One electron on the bare nuclei of C₃H₆O₂ (SMILES CO/C=C\O)

The 11 nuclei of C₃H₆O₂ are fixed by this idealized Z-matrix, in bohr and degrees:
C1
O2 C1 2.7
C3 O2 2.6 C1 112
C4 C3 2.5 O2 121 C1 175
O5 C4 2.6 C3 123 O2 0
H6 C1 2.05 O2 108 C3 180
H7 C1 2.05 O2 111 C3 60
H8 C1 2.05 O2 111 C3 −60
H9 C3 2.05 O2 117 C1 −5
H10 C4 2.05 C3 125 O2 180
H11 O5 1.85 C4 106 C3 0
One nonrelativistic electron in ℝ³ has H = −½Δ − Σ Zᵢ/rᵢ in atomic units. We enclose the deepest levels of this ion, C₃H₆O₂³⁹⁺.

Bounds are rounded outwards (lower ones down, upper ones up). Percentages come from the printed numbers.

Near a nucleus Z, the other 10 attract by Φ + U₁ + U₂ + …, where the multipole Uₗ has the angular mean square (Mₗrˡ)²/(2l+1), so M₁ is the field. Its 1s level should be near e = −Z²/2 − Φ. Distances are shown rounded, but all sums use them unrounded.
C1: Φ = 8/2.7 + 6/4.39 + 6/6.75 + 8/7.93 + 3×1/2.05 + 1/4.60 + 1/8.43 + 1/6.93 ≈ 8.171, so e ≈ −26.171. The fields, 1.1 from O2, 0.31 from C3, 0.24 from H6, 0.24 from H7 and 6 more, combine to M₁ = 1.44; M₂ = 0.374 and M₃ = 0.252.
O2: Φ = 6/2.7 + 6/2.6 + 6/4.44 + 8/5.26 + 1/3.86 + 2×1/3.93 + 1/3.98 + 1/6.36 + 1/4.26 ≈ 8.815, so e ≈ −40.815. The fields, 0.89 from C3, 0.82 from C1, 0.30 from C4, 0.29 from O5 and 6 more, combine to M₁ = 1.14; M₂ = 0.518 and M₃ = 0.205.
C3: Φ = 6/4.39 + 8/2.6 + 6/2.5 + 8/4.48 + 1/6.13 + 2×1/4.93 + 1/2.05 + 1/4.04 + 1/4.48 ≈ 10.154, so e ≈ −28.154. The fields, 1.2 from O2, 0.96 from C4, 0.40 from O5, 0.31 from C1 and 6 more, combine to M₁ = 1.21; M₂ = 0.660 and M₃ = 0.310.
C4: Φ = 6/6.75 + 8/4.44 + 6/2.5 + 8/2.6 + 1/8.27 + 1/7.35 + 1/7.26 + 1/3.99 + 1/2.05 + 1/3.58 ≈ 9.581, so e ≈ −27.581. The fields, 1.2 from O5, 0.96 from C3, 0.41 from O2, 0.24 from H10 and 6 more, combine to M₁ = 1.33; M₂ = 0.618 and M₃ = 0.315.
O5: Φ = 6/7.93 + 8/5.26 + 6/4.48 + 6/2.6 + 1/8.97 + 1/8.84 + 1/8.69 + 1/6.35 + 1/3.87 + 1/1.85 ≈ 7.222, so e ≈ −39.222. The fields, 0.89 from C4, 0.30 from C3, 0.29 from H11, 0.29 from O2 and 6 more, combine to M₁ = 1.57; M₂ = 0.385 and M₃ = 0.181.

Cutting space into disjoint balls and their exterior, with Neumann conditions, lowers every level. For a nucleus alone in a ball of radius d, the slopes of hydrogen's regular s and p solutions at Zd give floors, in units of Z²: O (d = 0.7) has its first two levels above −0.503×64 and −0.181×64; C (d = 0.9) has its first two levels above −0.504×36 and −0.183×36; H (d = 0.6) has no level under −2.557. In O2's ball the others attract by at most Σ Z/(distance − 0.7) ≈ 6/2 + 6/1.9 + 6/3.74 + 8/4.56 + 1/3.16 + 2×1/3.23 + 1/3.28 + 1/5.66 + 1/3.56, which rounds up to 11.3. The exterior's potential is harmonic, so it is lowest on some ball's surface. For each ball, here are that attraction, the floors under its first two levels, and the floor under the potential on its surface.
ball | others | first | second | surface
C1 | 11.6 | −29.8 | −18.2 | −18.3
O2 | 11.3 | −43.5 | −22.9 | −22.8
C3 | 14.6 | −32.8 | −21.2 | −21.3
C4 | 13.8 | −32.0 | −20.4 | −20.5
O5 | 9.1 | −41.3 | −20.7 | −20.6
H11 (the worst H) | 13.9 | −16.5 | – | −15.6
So at most 5 levels lie under ρ = −22.9, set by O2's second level, and the ground energy is at least −43.5, against −800 for the united atom.

With that count, Temple's lower bound lies about σ²/(−22.9 − e) under the energy of a trial function with variance σ². A plain 1s has σ² ≈ M₁²/Z² + 9M₂²/2Z⁴ + 45M₃²/Z⁶. The factor 1 + Σ Uₗ(1/(lZ²) + r/((l+1)Z)), over l ≤ L, cancels those multipoles and gains about 9M₁²/4Z⁴ + 15M₂²/2Z⁶ + 525M₃²/8Z⁸.
C1: σ² ≈ 1.44²/36 + 0.374²/288 + 0.252²/1037 ≈ 0.058, and with every remainder bounded it is at most 0.059, costing 0.059/3.27 = 0.018. Polarizing gains 0.0036 + 2.2×10⁻⁵ + 2.5×10⁻⁶, and leaves σ² ≤ 0.0011, 0.00024, 0.00015 for L = 1, 2, 3.
O2: σ² ≈ 1.14²/64 + 0.518²/910 + 0.205²/5825 ≈ 0.021, and with every remainder bounded it is at most 0.021, costing 0.021/17.9 = 0.0012. Polarizing gains 0.00071 + 7.7×10⁻⁶ + 1.6×10⁻⁷, and leaves σ² ≤ 0.00032, 1.4×10⁻⁵, 4.4×10⁻⁶ for L = 1, 2, 3.
C3: σ² ≈ 1.21²/36 + 0.660²/288 + 0.310²/1037 ≈ 0.042, and with every remainder bounded it is at most 0.043, costing 0.043/5.25 = 0.0082. Polarizing gains 0.0025 + 7.0×10⁻⁵ + 3.8×10⁻⁶, and leaves σ² ≤ 0.0018, 0.00021, 7.8×10⁻⁵ for L = 1, 2, 3.
C4: σ² ≈ 1.33²/36 + 0.618²/288 + 0.315²/1037 ≈ 0.051, and with every remainder bounded it is at most 0.052, costing 0.052/4.68 = 0.011. Polarizing gains 0.0031 + 6.1×10⁻⁵ + 3.9×10⁻⁶, and leaves σ² ≤ 0.0017, 0.00024, 0.00011 for L = 1, 2, 3.
O5: σ² ≈ 1.57²/64 + 0.385²/910 + 0.181²/5825 ≈ 0.039, and with every remainder bounded it is at most 0.039, costing 0.039/16.3 = 0.0024. Polarizing gains 0.0014 + 4.2×10⁻⁶ + 1.3×10⁻⁷, and leaves σ² ≤ 0.00023, 2.3×10⁻⁵, 1.5×10⁻⁵ for L = 1, 2, 3.

Lehmann's method treats the 5 functions together: if (H−λ)(H−ρ) is negative on the span of m of them, m levels lie between λ and ρ. Terms between sites are bounded by Cauchy–Schwarz. This and Ritz's upper bounds take 0.6 s of interval arithmetic. The table has each level's enclosure without polarization, its widths before rounding as L grows, and the best enclosure.
level | near | L=0 | widths at L=1, 2, 3 | best | width/Φ
1 | O2 | [−40.8162, −40.8149] | 2×10⁻⁵, 7×10⁻⁷, 2×10⁻⁷ | [−40.8156929, −40.8156926] | 3×10⁻⁶%
2 | O5 | [−39.2242, −39.2217] | 1×10⁻⁵, 1×10⁻⁶, 8×10⁻⁷ | [−39.2231043, −39.2231034] | 1×10⁻⁵%
3 | C3 | [−28.1626, −28.1544] | 0.0003, 4×10⁻⁵, 2×10⁻⁵ | [−28.15704, −28.15701] | 0.0003%
4 | C4 | [−27.592, −27.580] | 0.0004, 5×10⁻⁵, 2×10⁻⁵ | [−27.58373, −27.58370] | 0.0003%
5 | C1 | [−26.189, −26.170] | 0.0003, 7×10⁻⁵, 4×10⁻⁵ | [−26.17437, −26.17432] | 0.0006%

The O levels spread over at least 1.59, from O2 up to O5. The C levels spread over at least 1.98, from C3 up to C1. To more digits C1's e is in [−26.1706593, −26.1706592], so level 5 lies between 0.00366 and 0.00372 below it. The balls' −43.5 was 6.6% too low.